Exactly solvable pieces for the spin-3/2 Heisenberg model on a bond-depleted simple cubic lattice, J = (1, 1/2, −1/3)

Spins 3/2 sit on an infinite simple cubic lattice with 1/6 of its bonds removed. Its 3D cell has four sites (A1 to A4), and A2(1,0,0) is A2 shifted by (1,0,0) cells. Each cell's ten bonds form three symmetry classes:
class 1, J₁ = 1: A1–A2, A1–A2(1,0,0), A3–A4, A3–A4(1,0,0) (making chains)
class 2, J₂ = 1/2: A1–A4(1,0,1), A2–A3(0,−1,0) (making dimers)
class 3, J₃ = −1/3: A1–A3, A1–A3(0,−1,1), A2–A4, A2–A4(0,−1,1) (making chains)
H = Σ J Sᵢ·Sⱼ counts each bond once, with ħ = 1. Bound the ground-state energy per site, e.

Decimal bounds are rounded outwards (lower ones down, upper ones up). Gaps and percentages come from the printed numbers.

Let cₖ be the mean of ⟨S·S⟩ over class k. The classes have 1, 1/2 and 1 bonds per site, so e = c₁ + (1/4)c₂ − (1/3)c₃. An operator inequality on a small piece, averaged over its symmetry copies, constrains c₁, c₂ and c₃ in any state. Minimizing e under such constraints gives a lower bound. A piece's sites are numbered as listed, and a sum of spins shares its letter with its quantum number.

Single bonds allow −15/4 ≤ c₁, c₂, c₃ ≤ 9/4, so e ≥ −87/16, with the optimum c = (−15/4, −15/4, 9/4).

Stars.
(a) On the two-arm star {A1, A2, A2(1,0,0)}, K = S₂+S₃ and T = S₁+K give S₁·K = (1/2)T(T+1) − (1/2)K(K+1) − 15/8, with minimum −6 at (K, T) = (3, 3/2) (next −9/2 at (2, 1/2), then −7/2 at (3, 5/2)). Its two bonds of class 1 give 2c₁ ≥ −6, which the last optimum's −15/2 violates.
(b) On the three-arm star {A1, A2, A2(1,0,0), A4(1,0,1)}, K = S₂+S₃+S₄ and T = S₁+K give S₁·K = (1/2)T(T+1) − (1/2)K(K+1) − 15/8, with minimum −33/4 at (K, T) = (9/2, 3) (next −27/4 at (7/2, 2), then −21/4 at (5/2, 1)). Its bonds 1–2, 1–3 (class 1) and 1–4 (class 2) give 2c₁ + c₂ ≥ −33/4, which the last optimum's −45/4 violates.
By c₃ ≤ 9/4, (a) and (b), e = (1/3)(−c₃) + (1/4)(2c₁) + (1/4)(2c₁ + c₂) ≥ −3/4 − 3/2 − 33/16 = −69/16, now at c = (−3, −9/4, 9/4).

Complete multipartite pieces gain nothing, as c = (−3, −9/4, 9/4) still satisfies the one inequality kept for these pieces: 2c₁ + 2c₃ ≥ −12, from equal weights on the square {A1, A4, A2, A3} (opposite corners first).

Trial states give upper bounds.
Put A2 and A4 down and A1 and A3 up in every cell. Then 4 of 4, 2 of 2 and 0 of 4 bonds are antiparallel, so c = (−9/4, −9/4, 9/4) and e ≤ −57/16 = −3.5625.
On each antiparallel bond, with i up and j down, now apply exp(−2iθ SˣᵢSʸⱼ), and write s = sin θ, u = cos θ. These gates commute, and a partner of spin S shortens a site's mean spin by u^(2S). Summing 2S over a site's partners gives m = 9. With g = uᵐ⁻¹, a gated bond's ⟨S·S⟩ is multiplied by gᵢgⱼ + s(gᵢ + gⱼ), and any other's by u^(2S) for each partner that its ends don't share:
  c₁ = −(9/4)u¹⁶ − (9/2)su⁸
  c₂ = −(9/4)u¹⁶ − (9/2)su⁸
  c₃ = (9/4)u¹⁸
At s = 0.09, c ≈ (−2.5003, −2.5003, 2.0912) and e ≤ −3.8224.

Each row keeps the pieces above it, except in the last column. Gaps run from the exact fractions above to the −3.8224 of the gated state, relative to its magnitude.
pieces added | inequalities kept for these pieces (the strongest for each left side) | e ≥ | gap | e ≥ from these and single bonds
single bonds | 6 | −5.4375 | 42% | −5.4375
stars | 13 | −4.3125 | 13% | −4.3125
complete multipartite pieces | 1 | −4.3125 | 13% | −5.4375
Of the inequalities kept in all rows together, eleven aren't printed above, as no bound in the table needs them.

So −4.3125 ≤ e ≤ −3.8224. The gated state leaves slack 0.1588 in c₃ ≤ 9/4, 0.9994 in (a) and 0.7491 in (b). Multiplied by 1/3, 1/4 and 1/4, that is 11%, 51% and 38% of the gap of 0.4901. With e ≤ −3.8224, single bonds and the lettered inequalities force −3.000 ≤ c₁ ≤ −2.134; c₂ ≤ −0.289; c₃ ≥ 0.779.

Varying J₂ alone needs no new inequality. The bound is then a broken line:
J₂ | optimal c | e ≥
0 to 1 | (−3, −9/4, 9/4) | −15/4 − (9/8)J₂
1 to 2 | (−9/4, −15/4, 9/4) | −3 − (15/8)J₂